Weighted Anderson clusters for the spin-1 Heisenberg dimerized J₁–J₂ chain

Each cell n ∈ ℤ has spins aₙ and bₙ of length 1 (ħ = 1), and

H = Σₙ [aₙ·bₙ + 0.5 bₙ·aₙ₊₁ + 0.75 (aₙ·aₙ₊₁ + bₙ·bₙ₊₁)].

Bound the ground-state energy per cell, e, by sharing each coupling among its copies in a finite cluster, equally and then optimally.

Gaps come from the printed, rounded bounds.

If the translates of K add up to H, then e is at least K's lowest level. All bounds are verified and rounded outwards. On the consecutive sites a₁, b₁, a₂, b₂ (written a₁…b₂), equal shares give

K = (1/2) (a₁·b₁ + a₂·b₂ + b₁·a₂) + (3/4) (a₁·a₂ + b₁·b₂).

For total spin 0, with a₁ + b₁ of length 0, 1 or 2, the matrix is [[−2, −2√3/3, 0], [−2√3/3, −2, −√15/6], [0, −√15/6, −2]]. The sectors of K begin at −(4 + √7)/2 ≈ −3.323 for total spin 0 (3 multiplets), −2.675 for 1 (6), −1.404 for 2 (6), 0.5 for 3 (3) and 3 for 4 (1). So e ≥ −3.323.

On a₁…a₃, equal shares give

K = (1/2) (a₁·b₁ + a₂·b₂) + (1/4) (b₁·a₂ + b₂·a₃) + (3/8) (a₁·a₂ + a₂·a₃) + (3/4) b₁·b₂.

The lowest sectors of K begin at −2.981 for total spin 0 (6 multiplets), −3.101 for 1 (15), −2.362 for 2 (15) and −1.168 for 3 (10). So e ≥ −3.101.

The lowest multiplet has ⟨a₁·b₁⟩ = −1.30 and ⟨a₂·b₂⟩ = −1.16; ⟨b₁·a₂⟩ = 0.79 and ⟨b₂·a₃⟩ = 0.46; ⟨a₁·a₂⟩ = −1.35 and ⟨a₂·a₃⟩ = −1.18. To first order, moving part of a positive coupling to a copy with a higher mean raises the level, though the joint optimum need not follow this for every copy. Optimizing and rounding gives

K = 0.25 a₁·b₁ + 0.75 a₂·b₂ + 0.75 b₁·a₂ − 0.25 b₂·a₃ + 0.5 a₁·a₂ + 0.25 a₂·a₃ + 0.75 b₁·b₂.

The lowest sectors of K begin at −2.411 for total spin 0, −2.9783 for 1, −2.928 for 2 and −2.134 for 3. So e ≥ −2.979. This cluster's −2.967 in the table below uses the shares before rounding.

Matrix-product states of bond dimension χ give e ≤ −2.428 (χ = 2), −2.663 (χ = 4), −2.695 (χ = 8), −2.727 (χ = 16) and −2.729 (χ = 32 to 48). For 7 of the 12 clusters tried, picked by their results, the table has the lower bound with equal shares, that level's total spin, and the bound with optimized shares. A gap is the distance to −2.729 as a fraction of |e| ≈ 2.729.

cluster | spins | states | equal shares | total spin | gap | optimized | gap | time
a₁…b₂ | 4 | 81 | −3.323 | 0 | 22% | −3.323 | 22% | 0.01 s
a₁…a₃ | 5 | 243 | −3.101 | 1 | 14% | −2.967 | 8.7% | 0.03 s
b₁…a₄ | 6 | 729 | −2.844 | 2 | 4.2% | −2.838 | 4.0% | 0.1 s
a₁…a₄ | 7 | 2187 | −2.906 | 1 | 6.5% | −2.823 | 3.4% | 0.2 s
a₁…b₄ | 8 | 6561 | −2.920 | 0 | 7.0% | −2.795 | 2.4% | 1 s
b₁…a₅ | 8 | 6561 | −2.857 | 0 | 4.7% | −2.820 | 3.3% | 0.5 s
a₁…a₅ | 9 | 19683 | −2.858 | 1 | 4.7% | −2.776 | 1.7% | 3 s

So −2.776 ≤ e ≤ −2.729. The lower bound comes from the row a₁…a₅, by a separate certificate that is not printed. The cluster b₁…a₅, which cuts a₁·b₁, a₁·a₂, b₀·b₁ on the left and a₅·b₅, a₅·a₆, b₄·b₅ on the right, leaves an optimized gap of 0.091, which is 1.4 times the 0.066 of a₁…b₄, which cuts b₀·a₁, a₀·a₁, b₀·b₁ on the left and b₄·a₅, a₄·a₅, b₄·b₅ on the right. On a₁…a₄ optimizing gains 0.083. With the rest kept equal, reweighting aₙ·bₙ alone recovers 62% of the unrounded gain; bₙ·aₙ₊₁ alone, 24%; aₙ·aₙ₊₁ and bₙ·bₙ₊₁ alone, 2% (separate gains need not add up).

On a₁…a₅, the rounded shares below, listed from left to right, prove e ≥ −2.783. This cluster's −2.776 in the table above uses the shares before rounding. At the optimum, some state of the lowest level gives all copies of a term one mean. The means are uncertified.

term | copies' means at equal shares | new shares | common mean at the optimum | trial state
aₙ·bₙ | −1.60, −1.33, −1.28, −1.33 | 0.03, 0.39, 0.43, 0.15 | −1.419 | −1.448
bₙ·aₙ₊₁ | 0.90, 0.78, 0.75, 0.58 | 0.19, 0.21, 0.07, 0.03 | 0.853 | 0.798
aₙ·aₙ₊₁ | −1.24, −1.17, −1.16, −1.19 | 0.17, 0.26, 0.21, 0.11 | −1.181 | −1.120
bₙ·bₙ₊₁ | −1.34, −1.11, −1.38 | 0.17, 0.37, 0.21 | −1.197 | −1.120

Periodic rings have the uncertified energies per cell −2.5035 for 3 cells (above [−2.776, −2.729]), −2.7947 for 4 (below) and −2.6784 for 5 (above).

With coupling J on aₙ·aₙ₊₁ and bₙ·bₙ₊₁, the cluster a₁…a₃ has these rounded best shares. The upper bounds use χ ≤ 16.

J | equal-share bound | shares of aₙ·bₙ | bₙ·aₙ₊₁ | aₙ·aₙ₊₁ | e ≥ | e ≤
0.375 | −2.198 | 0.25, 0.75 | 0.5, 0 | 0.25, 0.125 | −2.087 | −2.062
1.125 | −4.258 | 0.25, 0.75 | 1, −0.5 | 0.5625, 0.5625 | −4.146 | −3.622
1.5 | −5.488 | 0.25, 0.75 | 0.75, −0.25 | 0.75, 0.75 | −5.406 | −4.583
2.25 | −8.030 | 0.25, 0.75 | 0.75, −0.25 | 1.125, 1.125 | −7.976 | −6.573